Torsional levels of 3,3-dichloropropene

Let φ be the H–C–C–C dihedral angle of 3,3-dichloropropene (SMILES C=CC(Cl)Cl). In cm⁻¹, on 2π-periodic functions,

H = −(d/dφ)F(d/dφ) + V, F = 1.43 − 0.2 cos 2φ,
V = 711 − 143 cos φ − 68 cos 2φ − 487 cos 3φ − 14 cos 4φ + cos 5φ.

V was fitted to MP2/def2-TZVP energies along a relaxed scan (rms error 7 cm⁻¹), and F to the inverse reduced moment of inertia; the rounded numbers define H. Let E₀ < E₁ < … be the levels whose states are even in φ. Bound the ground level E₀ and the spacings above it, and find what they prove about the shape of 3,3-dichloropropene. All claims are about this model, not about experiment.

Bounds, including derived ones, the tabulated min U and any figure marked "at least", are rounded outwards (lower ones down, upper ones up). Percentages come from the printed numbers.

Between 0° and 180°, V peaks at 62° (1172.3) and 180° (1258.0). The well at 0° has V = 0.000 and V″ = 4997.00, so its harmonic quantum is √(2·1.23000·4997.00) = 110.872 and its harmonic ground level 55.436. The well at 119° has V = 335.575 and V″ = 4079.85, so its harmonic quantum is √(2·1.53496·4079.85) = 111.914 and its harmonic ground level 391.532.

For any S(φ), Barta's inequality with exp S gives E₀ ≥ min U, where U = V − (FS′)′ − FS′². A cosine series S makes U a polynomial in cos φ, whose minimum is checked by Sturm's theorem.

S = 15.6 cos φ gives U ≈ 524.8 − 119.1 cos φ + 130.3 cos 2φ − 491.7 cos 3φ − 26.2 cos 4φ + 1.0 cos 5φ, with the minima 19.2 at 0° and 20.1 at 115°.

S = 11.7827 cos φ + 8.24214 cos 2φ gives a U with the minima 55.04405 at 0°, 55.04410 at 11° and 276 at 122°.

S = 21.61133 cos φ + 4.305144 cos 2φ + 0.657877 cos 3φ gives a U with the minima 55.04594 at 0°, 55.04596 at 11° and 55.04618 at 107°.

cosines in S | best min U found | distance to the upper bound 55.048244, relative to the zero-point energy 55.0 | time
1 | 19.1 | 65% | 100 ms
2 | 55.0440 | 0.0077% | 100 ms
3 | 55.0459 | 0.0043% | 200 ms
4 | 55.048187 | 0.00010% | 300 ms

Excited levels need another argument. Keep cos mφ for m ≤ M. Within the omitted waves H ≥ 1.23m², and only the first 5 of them couple back, so a finite matrix bounds every level from below. That floor passes E₂ only from m ≈ √(390.5/1.23) = 17.8. The upper ends are Ritz values, and the results after this table use M = 42. Rows that would repeat the one above are left out.

M | E₀ | E₂ | time
6 | [−103, 109] | [27, 644] | 9 ms
12 | [21, 59] | [161, 392] | 10 ms
18 | [54.87, 55.14] | [326, 391] | 20 ms
24 | [55.0477, 55.0488] | [390.469449, 390.469488] | 20 ms
30 | [55.048242, 55.048245] | [390.469477, 390.469478] | 30 ms
36 | [55.048243, 55.048244] | [390.469477, 390.469478] | 40 ms

In this table Barta's bound with 4 cosines is passed at M = 30. The lowest harmonic level, 55.436, is too high by at least 0.38.

With E₁ in [269.5577, 269.5578], the spacing E₁ − E₀ is 214.50 to 214.51. The same truncation works in the other sector, where the bounds are subtracted before rounding. Among sin mφ, the lowest level is 108.49 to 108.50 above E₀. E₀ is about 1117.3 below the lowest peak, at 62°.

Which levels belong to the well at 119°? A Ritz vector's residual, over the certified distance to the neighbouring levels, bounds the error in any probability (Davis–Kahan), here by 6×10⁻⁶. The weights from 62° to 180°, with its symmetric images, are:

level | energy | weight
E₀ | [55.048243, 55.048244] | ≤ 0.001
E₁ | [269.5577, 269.5578] | ≤ 0.001
E₂ | [390.469477, 390.469478] | ≥ 0.999

So E₂ is the first of these levels to lie mostly in that range, and it is below the well's rim, 1172.3. That conformer of 3,3-dichloropropene is 335.42 to 335.43 cm⁻¹ above the ground level. Against the well at 0°, the minima alone would say 335.58, and the harmonic levels 336.10.

Gaps and ratios use the printed bounds unless stated. Intermediate decimals and uncertified values are each rounded from full precision, but the harmonic levels and the differences between wells use the printed ones.